Charge transfer with three strictly correlated electrons on 5 sites of a square lattice

A finite lattice model has three electrons, at most one per site. The sites are A (0,0), B (1,0), C (4,0), D (3,1), E (4,1):

  A B     C
        D E

The Coulomb pair energy 36/r is rounded to w = 36, 25, 16, 12, 11, 9, 9 at squared distances r² = 1, 2, 5, 9, 10, 16, 17. For 0 ≤ x ≤ 1 the mean occupations are ρ = A x, B 0.3, C 1 − x, D 0.8, E 0.9. A plan is a mixture of configurations (lists of occupied sites) with these means, and V(x) is the least mean repulsion of any plan.

The pair energies are
   B  C  D  E
A 36  9 11  9
B    12 16 11
C       25 36
D          36

Lower bounds. For a potential u on the sites, let c be the least of repulsion minus summed u over the 10 configurations. Averaging over a plan gives V(x) ≥ c + Σ u_i ρ_i(x), a line of slope u_A − u_C. Each u below is optimal at the stated x, and a configuration that attains c is in brackets.
1. At x = 0, u = (0, 8, 42, 46, 52) has c = 45 − 88 = −43 (ACD) and Σuρ = 128 − 42x, so V ≥ 85 − 42x.
2. At x = 1, u = (11, 18, 0, 18, 11) has c = 63 − 47 = 16 (ABD) and Σuρ = 29.7 + 11x, so V ≥ 45.7 + 11x.
3. Lines 1 and 2 cross at x ≈ 0.74, where u = (0, 7, 3, 7, 14) has c = 56 − 21 = 35 (ABE) and Σuρ = 23.3 − 3x, so V ≥ 58.3 − 3x.
4. Lines 1 and 3 cross at x ≈ 0.68, where u = (0, 7, 41, 45, 52) has c = 45 − 86 = −41 (ACD) and Σuρ = 125.9 − 41x, so V ≥ 84.9 − 41x.

Upper bounds. At both ends, and wherever the highest line changes, a plan attains it:
x = 0: 0.7 CDE + 0.2 BCE + 0.1 BCD costs 0.7·97 + 0.2·59 + 0.1·53 = 85.
Lines 1 and 4, x = 0.1: 0.6 CDE + 0.2 BCE + 0.1 ACD + 0.1 BDE costs 0.6·97 + 0.2·59 + 0.1·45 + 0.1·63 = 80.8.
Lines 4 and 3, x = 26.6/38 = 0.7: 0.6 ADE + 0.2 BCE + 0.1 ACD + 0.1 BDE costs 0.6·56 + 0.2·59 + 0.1·45 + 0.1·63 = 56.2.
Lines 3 and 2, x = 12.6/14 = 0.9: 0.6 ADE + 0.2 ABE + 0.1 ACD + 0.1 BDE costs 0.6·56 + 0.2·56 + 0.1·45 + 0.1·63 = 55.6.
x = 1: 0.7 ADE + 0.2 ABE + 0.1 ABD costs 0.7·56 + 0.2·56 + 0.1·63 = 56.7.
Mixing neighbouring plans attains it in between, so V is exact throughout. Its greatest sag below its end-to-end chord is 8.99, and relative to that the largest gap was 25% with 2 lines and 6.5% with 3.

At a kink two potentials are optimal, so their difference stops a combination of counts n from fluctuating:
x | slope | in every optimal plan
0.1 | −42 → −41 | n(AE) = 1
0.7 | −41 → −3 | n(AB) = 1
0.9 | −3 → 11 | n(CE) = 1
For any bias b between −41 and −3, V(x) − bx is least at x = 0.7.